Stark shift of aminoborane at 60 kV/cm

Treat aminoborane (SMILES BN) as a rigid rotor with principal axes a, b and c, ignoring nuclear spin. Its calculated dipole (B3LYP/def2-SVPD) is 1.95 D along the a axis. With no angular momentum about the field, a state is a function of the field's direction n = (x, y, z) in the frame (a, b, c). In GHz, with its rounded rotational constants, a coupling of 0.5034 per D·kV/cm and L = −i n×∇ on the unit sphere,

H = 137 L_x² + 27.4 L_y² + 22.9 L_z² − 58.9x.

Bound its lowest eigenvalue E, and how well 60 kV/cm orients the dipole. All claims are about this model, not about experiment.

Bounds, including derived ones and any figure marked "at least", are rounded outwards (lower ones down, upper ones up). Gaps and percentages come from the printed bounds.

The field term alone gives E ≥ −58.9. To use the kinetic energy, take Barta's bound E ≥ min Hψ/ψ with ψ = exp(k·n). The linear part of this local energy is (50.3k_x − 58.9)x, when k_y = k_z = 0, and the rest is −137(n×k)_x² − 27.4(n×k)_y² − 22.9(n×k)_z². Cancelling the linear part, with k ≈ (1.17, 0, 0), proves E ≥ −37.6. The better choice k = (0.8, 0, 0) has

Hψ/ψ ≈ −18.66x − 14.656y² − 17.536z².

Add 17.54(x² + y² + z² − 1), which is zero, and complete the squares:

17.54(x − 0.5319)² + 2.884y² + 0.004z² − 22.503.

Done in exact fractions, this gives E ≥ −22.51.

From above, k = (0.94, 0, 0) has |⟨n⟩| = coth 2|k| − 1/(2|k|) = 0.515763, with |k| = 0.940000, and energy (0.515763/0.940000)(25.15·0.94² − 58.9·0.94). Hence E ≤ −18.18.

For a convergent ladder, keep the spherical harmonics up to J, and within the rest replace the field term by its minimum, −58.9. That lowers H and leaves only shell J + 1 coupled; higher shells lie above 22.9(J + 2)(J + 3) − 58.9. At J = 0 the coupled levels solve E = −58.9²/[3(−8.60 − E)], the rest of shell 1 lies at 101.00 and 105.50, and the bound is the least of all these.

J | lower | Ritz (upper) | gap/|E| | time
0 | −39 | 0 | 213% | 6 ms
1 | −19.0 | −17.1 | 10% | 4 ms
2 | −18.340 | −18.313 | 0.15% | 5 ms
3 | −18.33452 | −18.33439 | 0.00071% | 6 ms
4 | −18.334503 | −18.334502 | 5.5×10⁻⁶% | 7 ms

So the exponentials miss E by 23% from below and 0.84% from above, and the ladder passes them at J = 1 and J = 2. Second-order perturbation theory, −(58.9²/50.3)/3 = −22.99, is too low by at least 4.6. Harmonic libration about the field, with quanta 51.94 and 56.81, gives half their sum less 58.9, or −4.53, too high by at least 13.

E is concave in the field, and its slope against the relative field is −58.9⟨cos⟩, for the angle between dipole and field. At 59.4 and 60.6 kV/cm it is at least −18.028 and −18.6425, against at most −18.3345 midway. So (−18.028 + 18.3345)/0.01 ≤ 58.9⟨cos⟩ ≤ (−18.3345 + 18.6425)/0.01, and for aminoborane ⟨cos⟩ lies in [0.5203, 0.5230]. The next eigenvalue of this H, 50.3 above E without a field, lies in [59.27275, 59.27277] by the last row's matrices, which is 77.6072 to 77.6073 above it.

Gaps and ratios use the printed bounds unless stated. Intermediate decimals and uncertified values are each rounded from full precision, but the libration estimate uses the printed ones. The comparisons with E use the table's best bounds, which are tighter than the worked exponentials'.